Building the Kantorovich potential of five electrons on 9 sites of a face-centred cubic lattice

A finite lattice model has five electrons, at most one per site. With coordinates in units of 1/√2, the sites are A (1,1,0), B (0,2,0), C (2,2,0), D (1,0,1), E (0,1,1), F (2,1,1), G (1,2,1), H (2,3,1), J (1,3,2). The Coulomb pair energy 60/r is rounded to w = 60, 42, 35, 30, 27 at squared distances r² = 1, 2, 3, 4, 5. The mean occupations are ρ = A 0.6, B 0.35, C 0.95, D 0.95, E 0.45, F 0.55, G 0.5, H 0.4, J 0.25. A plan is a mixture of configurations (lists of occupied sites) with these means, and V is the least mean repulsion of any plan. No quantum state with these occupations has less.

The pair energies are
   B  C  D  E  F  G  H  J
A 60 60 60 60 60 60 35 30
B    42 35 60 35 60 35 35
C       35 35 60 60 60 35
D          60 60 42 27 27
E             42 60 30 35
F                60 42 35
G                   60 60
H                      60

Given any potential u on the sites, call a configuration's repulsion minus its sum of u its net energy. If c is the lowest of the 126 net energies, averaging gives V ≥ c + Σ u_i ρ_i. Start from the Hartree potential Σ_{j≠i} w_ij ρ_j, rounded: u = A 247, B 208, C 195, D 180, E 221, F 237, G 253, H 198, J 178. The lowest are ABEFH, AEFHJ, with c = 459 − 247 − 208 − 221 − 237 − 198 = −652, so V ≥ −652 + 1057.25 = 405.25.

If every lowest configuration has at most k electrons in a set S, but ρ(S) > k, raising u on S by δ gains δ(ρ(S) − k), until a fuller configuration ties. Each step scans many sets for an S with a large gain. It lists the configurations that are lowest, then one that ties with them soonest and its present net energy. A site written twice counts double, and is raised by 2δ.
1. S = CD has ρ = 1.9 but gets none from ABEFH, AEFHJ. ACEFJ has 1 there, at 452 − 247 − 195 − 221 − 237 − 178 = −626, so δ = 26. Now u = (247, 208, 221, 206, 221, 237, 253, 198, 178), c = −652, V ≥ 454.65.
2. S = CDEG has ρ = 2.85 but gets at most 2 from ABEFH, ACEFJ, AEFHJ. CDEGH has 4 there, at 469 − 221 − 206 − 221 − 253 − 198 = −630, so δ = 22/2 = 11. Now u = (247, 208, 232, 217, 232, 237, 264, 198, 178), c = −674, V ≥ 464.
3. S = ACDFH has ρ = 3.45 but gets at most 3 from ACEFJ, CDEGH, CDEGJ. CDEFH has 4 there, at 451 − 232 − 217 − 232 − 237 − 198 = −665, so δ = 9. Now u = (256, 208, 241, 226, 232, 246, 264, 207, 178), c = −701, V ≥ 468.05.
4. S = ACDFG has ρ = 3.55 but gets 3 from ACEFJ, CDEFH, CDEGH. ACDGJ has 4 there, at 469 − 256 − 241 − 226 − 264 − 178 = −696, so δ = 5. Now u = (261, 208, 246, 231, 232, 251, 269, 207, 178), c = −716, V ≥ 470.8.
5. S = ACDF has ρ = 3.05 but gets at most 3 from ACDGJ, ACEFJ, BCDFG, CDEFH, CDEGH. ACDFJ has 4 there, at 462 − 261 − 246 − 231 − 251 − 178 = −705, so δ = 11. Now u = (272, 208, 257, 242, 232, 262, 269, 207, 178), c = −749, V ≥ 471.35.
6. S = ABH has ρ = 1.35 but gets 1 from ACDFJ, ACDGJ, ACEFJ, BCDFG, CDEFH. ACDEH has 2 there, at 462 − 272 − 257 − 242 − 232 − 207 = −748, so δ = 1. Now u = (273, 209, 257, 242, 232, 262, 269, 208, 178), c = −750, V ≥ 471.7.
7. S = ADEFG has ρ = 3.05 but gets 3 from ACDEH, ACDFJ, ACDGH, ACDGJ, ACEFJ, BCDFG, CDEFH. ADFGH has 4 there, at 506 − 273 − 242 − 262 − 269 − 208 = −748, so δ = 2. Now u = (275, 209, 257, 244, 234, 264, 271, 208, 178), c = −756, V ≥ 471.8.
8. S = ABBDDEEFGHJJ has ρ = 6.05 but gets at most 6 from ACDEH, ACDFJ, ACDGH, ACDGJ, ACEFJ, ADFGH, BCDFG, CDEFG, CDEFH. BCDFJ has 7 there, at 399 − 209 − 257 − 244 − 264 − 178 = −753, so δ = 3. Now u = (278, 215, 257, 250, 240, 267, 274, 211, 184), c = −774, V ≥ 471.95.

The lowest configurations can now be mixed into ρ, and such a plan attains the bound:
probability | configuration | repulsion | sum of u
0.35 | ACDEH | 60 + 60 + 60 + 35 + 35 + 35 + 60 + 60 + 27 + 30 = 462 | 1236
0.35 | BCDFG | 42 + 35 + 35 + 60 + 35 + 60 + 60 + 60 + 42 + 60 = 489 | 1263
0.1 | ACDGJ | 60 + 60 + 60 + 30 + 35 + 60 + 35 + 42 + 27 + 60 = 469 | 1243
0.05 | ACDFJ | 60 + 60 + 60 + 30 + 35 + 60 + 35 + 60 + 27 + 35 = 462 | 1236
0.05 | ACEFJ | 60 + 60 + 60 + 30 + 35 + 60 + 35 + 42 + 35 + 35 = 452 | 1226
0.05 | ADFGH | 60 + 60 + 60 + 35 + 60 + 42 + 27 + 60 + 42 + 60 = 506 | 1280
0.05 | CDEFJ | 35 + 35 + 60 + 35 + 60 + 60 + 27 + 42 + 35 + 35 = 424 | 1198
Hence V = 0.35·462 + 0.35·489 + 0.1·469 + 0.05·462 + 0.05·452 + 0.05·506 + 0.05·424 = 471.95, which is 56.62 below the mean field, Σ_{i<j} w_ij ρ_i ρ_j ≈ 528.57. Relative to that 56.62, the gap was 118% initially, 14% after step 2, 2.0% after step 4, 0.44% after step 6 and 0.26% after step 7.

Other starting points would have given:
trial potential | u, rounded | lowest | V ≥ | gap
zero | 0, 0, 0, 0, 0, 0, 0, 0, 0 | BCDHJ, BDFHJ | 391 | 143%
the Fermi–Amaldi potential, 4/5 of Σ_{j≠i} w_ij ρ_j | 197, 167, 156, 144, 177, 189, 202, 158, 143 | AEFHJ | 410.2 | 109%
the potential of ρ less the one unit of charge nearest the site (its own first) | 223, 169, 192, 177, 188, 210, 223, 162, 133 | AEFGH | 456.15 | 28%